Single positivity conditions for spinless fermions on a graph of six sites and nine bonds

The c are fermion operators, and n = c†c. There are N particles. Enclose the lowest eigenvalue E₀ of
  H = 3n₁n₂ + 6n₁n₃ + 3n₁n₄ + 6n₂n₄ + 6n₂n₅ + 3n₃n₅ + 6n₃n₆ + 6n₄n₅ + 6n₅n₆ − (c†₁c₂ − c†₁c₃ + c†₁c₄ − c†₂c₄ − c†₂c₅ − c†₃c₅ + c†₃c₆ − c†₄c₅ + c†₅c₆ + h.c.); N = 3

H is unchanged by complex conjugation and the site permutation (2 4). Average the ground state over the group that these generate, and write ≃ between operators that then have equal means. Then H ≃ −4c†₁c₂ + 2c†₁c₃ + 2c†₂c₄ + 4c†₂c₅ + 2c†₃c₅ − 2c†₃c₆ − 2c†₅c₆ + 6n₁n₂ + 6n₁n₃ + 6n₂n₄ + 12n₂n₅ + 3n₃n₅ + 6n₃n₆ + 6n₅n₆. The aim is to write this as a constant plus positive multiples of operators P with ⟨P⟩ ≥ 0. Below, |A|² is A†A. The standard conditions D, Q and G are A†A for A made of cc, c†c† and c†c, while T1 and T2 are A†A + AA† for ccc and c†cc.

With inequalities on single sites and bonds, the operators are
  P₁ = n₁n₂ (D)
  P₂ = (1 − n₁)(1 − n₂) = 1 − n₁ − n₂ + n₁n₂ (Q)
  P₃ = |n₁(1 − n₂) − c†₁c₂|² = n₁ + n₂ − 2n₁n₂ − (c†₁c₂ + h.c.) ≃ n₁ + n₂ − 2c†₁c₂ − 2n₁n₂
  P₄ = n₁n₃ (D)
  P₅ = |n₁(1 − n₃) + c†₁c₃|² = n₁ + n₃ − 2n₁n₃ + (c†₁c₃ + h.c.) ≃ n₁ + n₃ + 2c†₁c₃ − 2n₁n₃
  P₆ = n₂n₄ (D)
  P₇ = (1 − n₂)(1 − n₄) = 1 − n₂ − n₄ + n₂n₄ ≃ 1 − 2n₂ + n₂n₄ (Q)
  P₈ = |n₂(1 − n₄) + c†₂c₄|² = n₂ + n₄ − 2n₂n₄ + (c†₂c₄ + h.c.) ≃ 2n₂ + 2c†₂c₄ − 2n₂n₄
  P₉ = n₂n₅ (D)
  P₁₀ = |n₂(1 − n₅) + c†₂c₅|² = n₂ + n₅ − 2n₂n₅ + (c†₂c₅ + h.c.) ≃ n₂ + n₅ + 2c†₂c₅ − 2n₂n₅
  P₁₁ = n₃n₅ (D)
  P₁₂ = (1 − n₃)(1 − n₅) = 1 − n₃ − n₅ + n₃n₅ (Q)
  P₁₃ = |n₃(1 − n₅) + c†₃c₅|² = n₃ + n₅ − 2n₃n₅ + (c†₃c₅ + h.c.) ≃ n₃ + n₅ + 2c†₃c₅ − 2n₃n₅
  P₁₄ = n₃n₆ (D)
  P₁₅ = (1 − n₃)(1 − n₆) = 1 − n₃ − n₆ + n₃n₆ (Q)
  P₁₆ = |n₃(1 − n₆) − c†₃c₆|² = n₃ + n₆ − 2n₃n₆ − (c†₃c₆ + h.c.) ≃ n₃ + n₆ − 2c†₃c₆ − 2n₃n₆
  P₁₇ = n₅n₆ (D)
  P₁₈ = (1 − n₅)(1 − n₆) = 1 − n₅ − n₆ + n₅n₆ (Q)
  P₁₉ = |n₅(1 − n₆) − c†₅c₆|² = n₅ + n₆ − 2n₅n₆ − (c†₅c₆ + h.c.) ≃ n₅ + n₆ − 2c†₅c₆ − 2n₅n₆
Then 2H ≃ 14P₁ + 6P₂ + 4P₃ + 16P₄ + 2P₅ + 13P₆ + 3P₇ + 2P₈ + 32P₉ + 4P₁₀ + 5P₁₁ + 5P₁₂ + 2P₁₃ + 15P₁₄ + P₁₅ + 2P₁₆ + 13P₁₇ + 3P₁₈ + 2P₁₉ − 18, so E₀ ≥ −9.

Allowing triangles too, the new operators are
  P₂₀ = Σn − 3 ≃ −3 + n₁ + 2n₂ + n₃ + n₅ + n₆ (mean 0)
  P₂₁ = (1 − n₁)(1 − n₃) = 1 − n₁ − n₃ + n₁n₃ (Q)
  P₂₂ = |c₁ − c₂ − c₄|² = n₁ + n₂ + n₄ − (c†₁c₂ + c†₁c₄ − c†₂c₄ + h.c.) ≃ n₁ + 2n₂ − 4c†₁c₂ + 2c†₂c₄
  P₂₃ = |2c†₁ + c†₂ + c†₄|² = 6 − 4n₁ − n₂ − n₄ − (2c†₁c₂ + 2c†₁c₄ + c†₂c₄ + h.c.) ≃ 6 − 4n₁ − 2n₂ − 8c†₁c₂ − 2c†₂c₄
  P₂₄ = n₁n₂n₄ + (1 − n₁)(1 − n₂)(1 − n₄) = 1 − n₁ − n₂ − n₄ + n₁n₂ + n₁n₄ + n₂n₄ ≃ 1 − n₁ − 2n₂ + 2n₁n₂ + n₂n₄ (T1)
  P₂₅ = |c₂ + c₄ + c₅|² = n₂ + n₄ + n₅ + (c†₂c₄ + c†₂c₅ + c†₄c₅ + h.c.) ≃ 2n₂ + n₅ + 2c†₂c₄ + 4c†₂c₅
  P₂₆ = n₂n₄n₅ + (1 − n₂)(1 − n₄)(1 − n₅) = 1 − n₂ − n₄ − n₅ + n₂n₄ + n₂n₅ + n₄n₅ ≃ 1 − 2n₂ − n₅ + n₂n₄ + 2n₂n₅ (T1)
  P₂₇ = |c₃ + c₅ − c₆|² = n₃ + n₅ + n₆ + (c†₃c₅ − c†₃c₆ − c†₅c₆ + h.c.) ≃ n₃ + n₅ + n₆ + 2c†₃c₅ − 2c†₃c₆ − 2c†₅c₆
  P₂₈ = n₃n₅n₆ + (1 − n₃)(1 − n₅)(1 − n₆) = 1 − n₃ − n₅ − n₆ + n₃n₅ + n₃n₆ + n₅n₆ (T1)
Then 3H ≃ 18P₄ + 3P₅ + 18P₉ + 3P₁₄ + 6P₁₅ + 6P₁₇ + 3P₁₈ + 15P₂₀ + 6P₂₁ + P₂₂ + P₂₃ + 9P₂₄ + 3P₂₅ + 9P₂₆ + 3P₂₇ + 9P₂₈ − 3, so E₀ ≥ −1.

Allowing sums of pairs on triangles too, the new operators are
  P₂₉ = |n₁(1 − n₃) + 2c†₁c₃|² = n₁ + 4n₃ − 5n₁n₃ + (2c†₁c₃ + h.c.) ≃ n₁ + 4n₃ + 4c†₁c₃ − 5n₁n₃
  P₃₀ = |c†₂c†₄ − c†₂c†₅ + c†₄c†₅|² = 3 − 2n₂ − 2n₄ − 2n₅ + n₂n₄ + n₂n₅ + n₄n₅ + (c†₂c₄ + c†₂c₅ + c†₄c₅ − n₂c†₄c₅ − n₄c†₂c₅ − n₅c†₂c₄ + h.c.) ≃ 3 − 4n₂ − 2n₅ + 2c†₂c₄ + 4c†₂c₅ + n₂n₄ + 2n₂n₅ − 4n₂c†₄c₅ − 2n₅c†₂c₄ (Q)
  P₃₁ = |c₄c₂ − c₅c₂ − 2c₅c₄|² = n₂n₄ + n₂n₅ + 4n₄n₅ − (n₂c†₄c₅ − 2n₄c†₂c₅ − 2n₅c†₂c₄ + h.c.) ≃ n₂n₄ + 5n₂n₅ + 2n₂c†₄c₅ + 4n₅c†₂c₄ (D)
  P₃₂ = |c₄c₂ + 2c₅c₂ + 2c₅c₄|² = n₂n₄ + 4n₂n₅ + 4n₄n₅ + (2n₂c†₄c₅ − 2n₄c†₂c₅ + 4n₅c†₂c₄ + h.c.) ≃ n₂n₄ + 8n₂n₅ + 8n₅c†₂c₄ (D)
  P₃₃ = |c₄c₂ + 2c₅c₂ − 2c₅c₄|² = n₂n₄ + 4n₂n₅ + 4n₄n₅ + (2n₂c†₄c₅ + 2n₄c†₂c₅ − 4n₅c†₂c₄ + h.c.) ≃ n₂n₄ + 8n₂n₅ + 8n₂c†₄c₅ − 8n₅c†₂c₄ (D)
  P₃₄ = |c₅c₃ + c₆c₃ + 2c₆c₅|² = n₃n₅ + n₃n₆ + 4n₅n₆ + (n₃c†₅c₆ − 2n₅c†₃c₆ + 2n₆c†₃c₅ + h.c.) ≃ n₃n₅ + n₃n₆ + 4n₅n₆ + 2n₃c†₅c₆ − 4n₅c†₃c₆ + 4n₆c†₃c₅ (D)
  P₃₅ = |c₅c₃ − c₆c₃ + 2c₆c₅|² = n₃n₅ + n₃n₆ + 4n₅n₆ − (n₃c†₅c₆ + 2n₅c†₃c₆ + 2n₆c†₃c₅ + h.c.) ≃ n₃n₅ + n₃n₆ + 4n₅n₆ − 2n₃c†₅c₆ − 4n₅c†₃c₆ − 4n₆c†₃c₅ (D)
  P₃₆ = |c†₃c†₅ + 2c†₃c†₆ − c†₅c†₆|² = 6 − 5n₃ − 2n₅ − 5n₆ + n₃n₅ + 4n₃n₆ + n₅n₆ + (2c†₃c₅ − c†₃c₆ − 2c†₅c₆ + 2n₃c†₅c₆ + n₅c†₃c₆ − 2n₆c†₃c₅ + h.c.) ≃ 6 − 5n₃ − 2n₅ − 5n₆ + 4c†₃c₅ − 2c†₃c₆ − 4c†₅c₆ + n₃n₅ + 4n₃n₆ + n₅n₆ + 4n₃c†₅c₆ + 2n₅c†₃c₆ − 4n₆c†₃c₅ (Q)
  P₃₇ = |c†₃c†₅ + 2c†₃c†₆ + 2c†₅c†₆|² = 9 − 5n₃ − 5n₅ − 8n₆ + n₃n₅ + 4n₃n₆ + 4n₅n₆ − (4c†₃c₅ − 2c†₃c₆ + 2c†₅c₆ − 2n₃c†₅c₆ + 2n₅c†₃c₆ − 4n₆c†₃c₅ + h.c.) ≃ 9 − 5n₃ − 5n₅ − 8n₆ − 8c†₃c₅ + 4c†₃c₆ − 4c†₅c₆ + n₃n₅ + 4n₃n₆ + 4n₅n₆ + 4n₃c†₅c₆ − 4n₅c†₃c₆ + 8n₆c†₃c₅ (Q)
  P₃₈ = |c†₃c†₅ + 2c†₃c†₆ − 2c†₅c†₆|² = 9 − 5n₃ − 5n₅ − 8n₆ + n₃n₅ + 4n₃n₆ + 4n₅n₆ + (4c†₃c₅ − 2c†₃c₆ − 2c†₅c₆ + 2n₃c†₅c₆ + 2n₅c†₃c₆ − 4n₆c†₃c₅ + h.c.) ≃ 9 − 5n₃ − 5n₅ − 8n₆ + 8c†₃c₅ − 4c†₃c₆ − 4c†₅c₆ + n₃n₅ + 4n₃n₆ + 4n₅n₆ + 4n₃c†₅c₆ + 4n₅c†₃c₆ − 8n₆c†₃c₅ (Q)
  P₃₉ = |c₅c₃ − 2c₆c₃ − 2c₆c₅|² = n₃n₅ + 4n₃n₆ + 4n₅n₆ − (2n₃c†₅c₆ − 2n₅c†₃c₆ − 4n₆c†₃c₅ + h.c.) ≃ n₃n₅ + 4n₃n₆ + 4n₅n₆ − 4n₃c†₅c₆ + 4n₅c†₃c₆ + 8n₆c†₃c₅ (D)
  P₄₀ = |c†₃c†₅ − 2c†₃c†₆ − 2c†₅c†₆|² = 9 − 5n₃ − 5n₅ − 8n₆ + n₃n₅ + 4n₃n₆ + 4n₅n₆ − (4c†₃c₅ + 2c†₃c₆ − 2c†₅c₆ + 2n₃c†₅c₆ − 2n₅c†₃c₆ − 4n₆c†₃c₅ + h.c.) ≃ 9 − 5n₃ − 5n₅ − 8n₆ − 8c†₃c₅ − 4c†₃c₆ + 4c†₅c₆ + n₃n₅ + 4n₃n₆ + 4n₅n₆ − 4n₃c†₅c₆ + 4n₅c†₃c₆ + 8n₆c†₃c₅ (Q)
  P₄₁ = |2c₅c₃ − c₆c₃ + 2c₆c₅|² = 4n₃n₅ + n₃n₆ + 4n₅n₆ − (2n₃c†₅c₆ + 4n₅c†₃c₆ + 2n₆c†₃c₅ + h.c.) ≃ 4n₃n₅ + n₃n₆ + 4n₅n₆ − 4n₃c†₅c₆ − 8n₅c†₃c₆ − 4n₆c†₃c₅ (D)
Then 120H ≃ 702P₄ + 48P₅ + 60P₁₅ + 18P₁₇ + 690P₂₀ + 294P₂₁ + 40P₂₂ + 40P₂₃ + 360P₂₄ + 90P₂₆ + 78P₂₈ + 36P₂₉ + 120P₃₀ + 60P₃₁ + 45P₃₂ + 45P₃₃ + 27P₃₄ + 15P₃₅ + 56P₃₆ + P₃₇ + 18P₃₈ + 38P₃₉ + 15P₄₀ + 28P₄₁ − 54, so E₀ ≥ −0.45.

For an upper bound, take the state (unnormalized; a ket lists its sites' occupations, and its own creation operators stand in the order of those sites):
  |111000⟩ + |110010⟩ + 7|110001⟩ + |101100⟩ − |100110⟩ − 7|100101⟩ + |011100⟩ + 2|011001⟩ − 3|010101⟩ + 2|001101⟩ on sites 1, 2, 3, 4, 5 and 6, with ⟨c†₁c₂⟩ = ⟨c†₁c₄⟩ = 11/60, ⟨c†₁c₃⟩ = −7/30, ⟨c†₂c₄⟩ = −11/24, ⟨c†₂c₅⟩ = ⟨c†₄c₅⟩ = ⟨n₃n₅⟩ = ⟨n₅n₆⟩ = 0, ⟨c†₃c₅⟩ = ⟨n₁n₃⟩ = 1/60, ⟨c†₃c₆⟩ = 17/120, ⟨c†₅c₆⟩ = 7/60, ⟨n₁n₂⟩ = ⟨n₁n₄⟩ = 17/40, ⟨n₂n₄⟩ = 1/12, ⟨n₂n₅⟩ = ⟨n₄n₅⟩ = 1/120, ⟨n₃n₆⟩ = 1/15
This gives −4·(11/60) + 2·(−7/30) + 2·(−11/24) + 2·(1/60) − 2·(17/120) − 2·(7/60) = −13/5 from the hopping and 6·(17/40) + 6·(1/60) + 6·(1/12) + 12·(1/120) + 6·(1/15) = 73/20 from the interaction. So ⟨H⟩ = 1.05.

Hence −0.45 ≤ E₀ ≤ 1.05, a gap of 58% of the energy that the trial state gains by hopping (2.6). Numerically (uncertified) E₀ ≈ 1.0268, so the lower bound has 98% of the slack.